Bounds on the magnetization of the Hubbard model with correlated hopping on the sawtooth chain at n = 5/4

Spin-½ electrons move on an infinite one-dimensional lattice with sites A and B in each cell. Each cell's bonds, with the far end's cell offset in brackets, are of two types:
  α (base): A–A(1), with t = 1, κ = −0.5
  β (teeth): A–B, B–A(1), with t = 0.7, κ = −0.35
Coordination numbers are 4 for A, and 2 for B.

  H = Σ_bonds [−t T_ij + κ(X_ij + X_ji)] + Σ_sites U d_i,

with T_ij = Σ_σ (c†_iσ c_jσ + h.c.), n_i = n_i↑ + n_i↓, d_i = n_i↑ n_i↓ and X_ij = Σ_σ (c†_iσ c_jσ + h.c.) n_i,−σ. Here U = 8. There are n = 5/4 electrons per site, or 5/2 per cell. Let m be twice the total Sᶻ per site, and e(m) the lowest energy per site at that m. How large can m be in a ground state, with and without a field term −b m?

Bounds are rounded outwards (lower ones down, upper ones up), and the lines' intercepts down. Percentages come from the printed numbers, and the percentage of saturation is rounded up.

Lower bounds come from Anderson's argument. In a symmetry-averaged state equivalent terms have equal means, so one cell of H − μ Σ n_i − 2bSᶻ has the same mean as any cluster operator h with the same total coefficient for each type of term. That mean is at least the lowest level of h over all particle numbers. The coefficients are optimized on the sites A0 B0 A1 A2, and then on A0 B0 A1 B1 A2 B2 A3, there with T_ij and S_i·S_j allowed on further pairs (S_i the spin at i), in 4 s a point. Sites are named by position, so B1 is site B of cell 1. Upper bounds are from matrix-product states of bond dimension up to 56. The gap between the two is given relative to the energy 1.174 that the lowest trial state gains over uncorrelated sites, filled at random so as to minimize just the on-site terms. These have energy 2.000.

At m = 1/12, with sites numbered from 1 as listed, the coefficients on four sites, at μ = 7.5 and b = 0, round to
  h = −1.88 T_13 + 0.88 T_34 − 1.19 T_12 − 0.21 T_23 + 0.71 X_13 + 0.03 X_31 − 1.34 X_34 − 0.4 X_43 + 0.3 X_12 − X_32 − 0.08 X_21 − 0.62 X_23 + 4.89 d_1 + 2.73 d_3 + 0.38 d_4 + 8 d_2 − 5.39 n_1 − 1.78 n_3 − 0.33 n_4 − 7.5 n_2 − 0.02 Sᶻ_1 + 0.03 Sᶻ_3 − 0.01 Sᶻ_4.
With 0, 1, 2, … electrons the lowest levels are about 0.00, −8.20, −14.65, −17.16, −17.553, −17.552, −17.549, −16.76, −14.00. The proved minimum gives e ≥ [−17.5528 + 7.5 × 2.5]/2 ≥ 0.598. A separate certificate, not shown, has less rounded coefficients, and its own minimum over all particle numbers gives 0.601.

At m = 7/12, the coefficients on four sites, at μ = 7.03 and b = 0.53, round to
  h = −1.52 T_13 + 0.52 T_34 − 1.3 T_12 − 0.1 T_23 + 0.9 X_13 − 0.19 X_31 − 1.55 X_34 − 0.16 X_43 + 0.47 X_12 − 1.17 X_32 − 0.11 X_21 − 0.59 X_23 + 5.32 d_1 + 1.46 d_3 + 1.22 d_4 + 8 d_2 − 5.6 n_1 − 0.26 n_3 − 1.17 n_4 − 7.03 n_2 − 0.38 Sᶻ_1 − 0.19 Sᶻ_3 − 0.49 Sᶻ_4 − 1.06 Sᶻ_2.
The levels are about 0.00, −8.33, −14.00, −15.65, −16.869, −16.879, −16.879, −15.60, −12.12. The proved minimum gives e ≥ [−16.8795 + 7.03 × 2.5 + 0.53 × 7/6]/2 ≥ 0.656. A separate certificate with less rounded coefficients gives 0.657.

The table's other lower bounds, including all those on 7 sites, come from separate certificates that are not shown. Unless stated otherwise, what follows uses the better lower bound in each row. Full polarization is m = 3/4. Each certificate holds at every m, as a line of slope b below e(m).
m | lower bound, 4 sites | lower bound, 7 sites | upper bound | gap | the better bound's line
0 | 0.600 | 0.767 | 0.826 | 5.0% | 0.767
1/12 | 0.601 | 0.768 | 0.828 | 5.1% | 0.766 + 0.02m
1/4 | 0.603 | 0.773 | 0.836 | 5.4% | 0.763 + 0.04m
5/12 | 0.609 | 0.781 | 0.851 | 6.0% | 0.755 + 0.062m
1/2 | 0.626 | 0.793 | 0.863 | 6.0% | 0.642 + 0.302m
7/12 | 0.657 | 0.821 | 0.884 | 5.4% | 0.599 + 0.379m
3/4 | 0.776 | 0.909 | 0.966 | 4.9% | –
At full polarization any large enough b will do, so no line is listed.

Without a field, no line may lie above a trial energy at the ground state's m. Here the state with m = 0 reaches 0.826, so m ≤ (0.826 − 0.599)/0.379 ≤ 0.60. That is 80% of saturation at most. By convexity and spin reversal e(0) is the minimum, so full polarization costs at least 0.909 − 0.826 = 0.083 and at most 0.966 − 0.767 = 0.199 per site. To beat the state with m = 1/2, saturation needs b ≥ (0.909 − 0.863)/0.25 ≥ 0.184.

In a field, m minimizes e − bm. A line a + sm and a trial value Φ of e − bm then require a + (s − b)m ≤ Φ.
  At b = 0.08 the state with m = 1/4 reaches 0.816, so m ≤ (0.816 − 0.599)/(0.379 − 0.08) ≤ 0.73.
  At b = 0.22 the state with m = 1/2 reaches 0.753, so m ≥ (0.753 − 0.766)/(0.02 − 0.22) ≥ 0.06.
  At b = 0.3 the state with m = 7/12 reaches 0.709, so m ≥ (0.709 − 0.763)/(0.04 − 0.3) ≥ 0.20.
  At b = 0.16 the table's lines give no useful limit on m.

Convexity also brackets the field that holds a given m between chords (lower limits under 0.01 are left out):
  m = 1/12: b ≤ (0.863 − 0.768)/(5/12) ≤ 0.23
  m = 1/4: b ≤ (0.884 − 0.773)/(1/3) ≤ 0.34
  m = 5/12: b ≤ (0.966 − 0.781)/(1/3) ≤ 0.56
  m = 1/2: b ≤ (0.966 − 0.793)/0.25 ≤ 0.70
  m = 7/12: b ≤ (0.966 − 0.821)/(1/6) ≤ 0.87